Pair binding on a seven-site cluster with 16 bonds in the repulsive Hubbard model, over a range of U

The seven sites have one orbital each, and the 16 bonds are 1–2–…–7, 1–7, 2–4, 2–5, 2–6, 3–5, 3–6, 3–7, 4–6, 4–7 and 5–7. The Hamiltonian is H = −t Σ hᵢⱼ + U Σ nᵢ↑nᵢ↓, where hᵢⱼ = Σσ (c†ᵢσ cⱼσ + h.c.) hops along a bond. Here t = 1, so energies are in units of t.

E(N) is the lowest energy of this finite model with N electrons, and Δ = E(8) + E(6) − 2E(7) is negative when a pair binds. What is its sign throughout 1 ≤ U ≤ 2?

Lower bounds are rounded down, intervals where Δ's sign is proved are rounded inwards, and those that contain a change of sign outwards. Percentages come from the printed intervals.

The one-electron levels are −4.817, −0.531, 0, 1 (three times) and 2.348, so seven free electrons leave an open shell, with one in the three orbitals at 1. Values on a grid prove nothing in between, but each E is a minimum of functions linear in U, and so is concave. It therefore lies above the chord through any two lower bounds, between their points, and below the straight line ⟨H(U)⟩ of any one trial state, whose slope is that state's number of doubly occupied sites. The lower bounds below come from verified Cholesky factorizations (the numbers of multiplets are 1225 for N = 6, 1225 for N = 7 and 1225 for N = 8; 3.1 s in all), and the lines from the lowest state at each point, rounded upwards.

U | E(6) ≥ | line above E(6) | E(7) ≥ | line above E(7) | E(8) ≥ | line above E(8)
1 | −9.0064 | −10.6391 + 1.6329U | −7.8171 | −9.6207 + 1.8037U | −6.6430 | −8.5942 + 1.9514U
1.5 | −8.2035 | −10.572 + 1.5791U | −6.9335 | −9.5304 + 1.7314U | −5.6901 | −8.4823 + 1.8616U
1.7 | −7.8898 | −10.5389 + 1.5584U | −6.5901 | −9.4854 + 1.7033U | −5.3212 | −8.4287 + 1.828U
1.8 | −7.7344 | −10.5211 + 1.5483U | −6.4365 | −8.3299 + 1.0519U | −5.1392 | −8.4001 + 1.8117U
2 | −7.5444 | −9.2991 + 0.8774U | −6.2305 | −8.2481 + 1.0089U | −4.7801 | −8.3399 + 1.78U

The lines above the mean of E(6) and E(8) from U = 1 and 1.5 meet at U ≈ 1.2465, at a height of −7.3827. The rival chord, under E(7), is at −7.3815 there and clears both ends too, so Δ < 0 on that whole interval. Between U = 2 and 1.8, the chord under the mean of E(6) and E(8) minus the line −8.2481 + 1.0089U above E(7) goes from 0.06805 to −0.00472, which gives Δ > 0 from 2 down to 1.813. The points were chosen one at a time, each near the middle of a long stretch that was still open. Using every interval's chords and the lines from its two ends, they decide this much:

point added | proved | share of the range left open
1 and 2 | Δ < 0 on (1, 1.03); Δ > 0 on (1.9, 2) | 87%
1.5 | Δ < 0 on (1, 1.54); Δ > 0 on (1.88, 2) | 34%
1.7 | Δ < 0 on (1, 1.73); Δ > 0 on (1.86, 2) | 13%
1.8 | Δ < 0 on (1, 1.8); Δ > 0 on (1.801, 2) | 0.10%

Δ changes sign somewhere in 1.800 ≤ U ≤ 1.801. Repulsion alone thus binds a pair here: at U = 1.7, two copies of the cluster gain at least 0.0305 (in units of t) by holding 6 and 8 electrons instead of 7 each.